Cutting a C₂₄H₁₈ dication with four hexagons into fragments: lower bounds in the Hubbard model

The neutral parent is C₂₄H₁₈, with the SMILES C=C(C=Cc1ccccc1)c1cc2ccccc2c2ccccc12. Its 24 carbons, numbered in that order, have one π orbital each, and the 27 bonds are 1–2–…–10, 11–12–…–24, 2–11, 5–10, 11–24, 13–18 and 19–24. The Hamiltonian is H = −t Σ hᵢⱼ + U Σ nᵢ↑nᵢ↓, where hᵢⱼ = Σσ (c†ᵢσ cⱼσ + h.c.) hops along a bond. Here t = 1 and U = 3, so energies are in units of t.

We bound E₀, the lowest energy of this finite lattice model with 22 π electrons, using interacting pieces of at most six atoms.

Bounds are rounded outwards (lower ones down, upper ones up, after a tiny safety margin that can shift even round values), unless marked “about”. Gaps and percentages come from the printed numbers.

From above, the best determinant found, with Sᶻ = 1, gives −17.262 and a matrix-product state of bond dimension 300 gives E₀ ≤ −20.033, with a hopping energy of −28.5. For a lower bound, put xᵢ = nᵢ − 1 and qᵢ = xᵢ²/2. Since Σxᵢ = −2, the on-site terms equal 3Σqᵢ − 3, and any multiple μ(Σxᵢ + 2) can be subtracted. If H is cut into pieces, E₀ is at least the sum of their lowest eigenvalues, each taken over all electron numbers N and spins S (Anderson's bound).

Start with the bonds. Each term is shared equally among those of the 27 pieces that contain it. Here μ = −2.4, which leaves a constant of 1.8. Like pieces share a row.

piece | how many | N, S | energy ≥
−h₁₂ + 3q₁ + q₂ + 2.4x₁ + 0.8x₂ | 1 | 1, 1/2 | −1.645
−h₂₃ + q₂ + 1.5q₃ + 0.8x₂ + 1.2x₃ | 10 | 2, 0 | −1.492
−h₂,₁₁ + q₂ + q₁₁ + 0.8(x₂ + x₁₁) | 5 | 2, 0 | −1.562
−h₃₄ + 1.5(q₃ + q₄) + 1.2(x₃ + x₄) | 11 | 1, 1/2 | −1.451

So E₀ ≥ 1.8 − 1.645 − 10×1.492 − 5×1.562 − 11×1.451 = −38.536. The pieces' ground states disagree: ⟨q₃⟩ is 0.181 in {2, 3} but 0.250 in {3, 4} (the symmetry-averaged trial state has 0.162). Moving a little of a term to the piece where it contributes the higher energy raises the sum.

The next table tunes the shares, then adds a free-electron piece that spans the whole graph (its minimum is −Σ|one-electron levels|), and then lets overlapping pieces trade terms Sᵢ·Sⱼ, xᵢxⱼ and longer hops that cancel in the sum. Each entry has its own tuned μ. A piece that lies inside a larger one is dropped. A linking piece is a bond that those rings miss, with its neighbours if that makes at most six.

pieces | how many | atoms in each | equal | tuned | free piece | trades | gap/hopping energy | seconds
bonds | 27 | 2 | −37.95 | −37.76 | −28.46 | −28.46 | 30% | 5.2
stars (an atom and its neighbours) | 23 | 3–4 | −25.39 | −23.90 | −23.85 | −23.30 | 11% | 10
connected triples | 37 | 3 | −27.63 | −26.61 | −25.14 | −24.38 | 15% | 17
hexagons with linking pieces | 8 | 4–6 | −23.69 | −22.66 | −22.29 | −21.91 | 6.6% | 30
connected sets of four | 58 | 4 | −27.26 | −23.23 | −23.21 | −22.53 | 8.8% | 120
bonds with all their neighbours | 26 | 4–6 | −25.20 | −22.83 | −22.82 | −21.93 | 6.7% | 85

For the hexagons with linking pieces, the three steps remove 28%, 10% and 10% of the equal shares' gap. Without the free piece, the tuned bonds do worse than simply dropping U, which gives about −31.96.

Here is a whole certificate on the hexagons with linking pieces, with the shares from the column “tuned” rounded. Here μ = −1.1, which leaves a constant of −0.8. A piece's slack is its mean in the trial state less its bound.

piece | copies | N, S | energy ≥ | slack
−0.5h₁₂ − 0.4h₂₃ − 0.3h₂,₁₁ − 0.2h₃₄ + 1.4q₁ + 1.3q₂ + q₃ + 0.2q₄ + 0.1q₁₁ + 0.5(x₁ + x₃) + 0.4x₂ + 0.1x₄ | 1 | 4, 0 | −1.141 | 0.123
−0.5h₁₂ − 0.4(h₂₃ + h₁₁,₁₂) − 0.7h₂,₁₁ − 0.6h₁₁,₂₄ + 1.6(q₁ + q₂) + 0.4q₃ + 2.1q₁₁ + 0.1q₁₂ + 0.5q₂₄ + 0.6(x₁ + x₂) + 0.5x₁₁ | 1 | 6, 0 | −2.017 | 0.326
−0.2h₂₃ − 0.4h₃₄ − 0.3h₄₅ + 0.1q₂ + q₃ + 1.1q₄ + 0.2q₅ + 0.1(x₂ + x₅) + 0.3(x₃ + x₄) | 1 | 3, 1/2 | −0.810 | 0.144
−0.4h₃₄ − 0.7h₄₅ − 0.3(h₅₆ + h₅,₁₀) + 0.6q₃ + 1.7q₄ + 1.8q₅ + 0.3(q₆ + q₁₀) + 0.3x₃ + 0.7x₄ + 0.5x₅ | 1 | 5, 1/2 | −1.336 | 0.193
−0.7(h₅₆ + h₅,₁₀) − (h₆₇ + h₇₈ + h₈₉ + h₉,₁₀) + q₅ + 2.7(q₆ + q₁₀) + 3(q₇ + q₈ + q₉) + 0.5x₅ + 1.1(x₆ + x₇ + x₈ + x₉ + x₁₀) | 1 | 5, 1/2 | −4.175 | 0.100
−0.6(h₁₁,₁₂ + h₁₃,₁₈) − 0.4h₁₁,₂₄ − (h₁₂,₁₃ + h₁₈,₁₉) − 0.5h₁₉,₂₄ + 0.8q₁₁ + 2.9q₁₂ + 1.5q₁₃ + 1.7(q₁₈ + q₁₉) + 0.9q₂₄ + 0.6x₁₁ + 1.1x₁₂ + 0.5x₁₃ + 0.4(x₁₈ + x₁₉ + x₂₄) | 1 | 5, 1/2 | −3.691 | 1.065
−(h₁₃,₁₄ + h₁₄,₁₅ + h₁₅,₁₆ + h₁₆,₁₇ + h₁₇,₁₈) − 0.4h₁₃,₁₈ + 1.5q₁₃ + 3(q₁₄ + q₁₅ + q₁₆ + q₁₇) + 1.3q₁₈ + 0.6x₁₃ + 1.1(x₁₄ + x₁₅ + x₁₆ + x₁₇) + 0.7x₁₈ | 1 | 5, 1/2 | −4.421 | 0.466
−(h₁₉,₂₀ + h₂₀,₂₁ + h₂₁,₂₂ + h₂₂,₂₃ + h₂₃,₂₄) − 0.5h₁₉,₂₄ + 1.3q₁₉ + 3(q₂₀ + q₂₁ + q₂₂ + q₂₃) + 1.6q₂₄ + 0.7(x₁₉ + x₂₄) + 1.1(x₂₀ + x₂₁ + x₂₂ + x₂₃) | 1 | 5, 1/2 | −4.462 | 0.402

So E₀ ≥ −0.8 − 1.141 − 2.017 − 0.810 − 1.336 − 4.175 − 3.691 − 4.421 − 4.462 = −22.853. The slacks add up to 2.819, which is this certificate's gap up to rounding, and 38% of that lies in the piece on {11, 12, 13, 18, 19, 24}. The best entry in the table of all the cuts gives −21.91 ≤ E₀ ≤ −20.033.